Is there a bond in the 11lσ state of OH⁸⁺?

An electron in ℝ³ has H = −½Δ − 8/r_A − 1/r_B in atomic units, with A and B fixed R apart. In ξ = (r_A+r_B)/R and η = (r_B−r_A)/R, the level that becomes 11l in the united atom, 11lσ, has axial angular momentum m = 0, 2 nodes in ξ and 8 nodes in η. With its energy E(R), does W = E + 8/R have a well, or dip under its limit at infinite R?

Bounds are rounded outwards (lower ones down, upper ones up), with distances after "good to" rounded up. The percentage and the limit on t come from the printed numbers, and are rounded down.

The levels 3sσ, 4pσ, … differ only in η nodes and never cross. At large R the first 8 go to A's n = 3 to 10, so 11lσ ends at −32/121 on A, with n = 11 and parabolic numbers n₁ = 2, n₂ = 8. There W ≈ −32/121 + 7/R − 99/(8R²) − 363/(4R³) (uncertified), which repels at long range through the charges 1 and 7 of the fragments.

With E = −2p²/R², 2r_Ar_B(H−E) is the sum of X = −∂(ξ²−1)∂ + p²(ξ²−1) − 9Rξ on ξ > 1 and Y = −∂(1−η²)∂ + p²(1−η²) − 7Rη on |η| < 1. X's third eigenvalue α and Y's ninth β grow with p and cancel at the level, so 11lσ lies above a trial energy exactly when α + β > 0 there. On Laguerre and Legendre series, X and Y are diagonal plus a sum of squares. Dropping the squares beyond a cut gives exact floors under α and β, and zeroing the coefficients beyond it gives ceilings. At R = 20, cuts at N Laguerre and L Legendre terms give:
N | L | W ≥ | W ≤ | above −32/121?
4 | 10 | −0.432 | 0.177 | undecided
4 | 12 | −0.220 | 0.110 | yes
5 | 14 | −0.060 | 0.063 | yes
5 | 16 | −0.009 | 0.050 | yes
6 | 18 | 0.038 | 0.043 | yes
7 | 20 | 0.041 | 0.042 | yes

By the virial theorem the product RE falls as R grows, with slope −⟨−½Δ⟩. So a floor under E at R keeps W ≥ −32/121 inwards as far as (RE + 8)/(−32/121). From R = 120:
E(120) ≥ −0.274, so RW ≥ 120×(−0.274) + 8 = −24.88, good to 95.
E(95) ≥ −0.277, so RW ≥ 95×(−0.277) + 8 = −18.315, good to 70.
E(70) ≥ −0.282, so RW ≥ 70×(−0.282) + 8 = −11.74, good to 45.
E(45) ≥ −0.294, so RW ≥ 45×(−0.294) + 8 = −5.23, good to 20.
E(20) ≥ −0.359, so RW ≥ 20×(−0.359) + 8 = 0.82, which isn't negative.
These 5 steps (50 ms) prove W ≥ −32/121 for all R ≤ 120. They exclude neither a well above −32/121 nor one beyond 120. The 7/R alone would allow steps of 7/(32/121) ≈ 26.5; the first is 25, and the shortest but the last 25.

At R = 20, E ≤ −0.3582 lies at least 0.0937 under −32/121, which is at least 23.4% of the repulsion 8/20. Multiplying both charges by t and dividing R by t multiplies E by t² and the repulsion by t³, so 11lσ would dip under its limit for t < 0.234.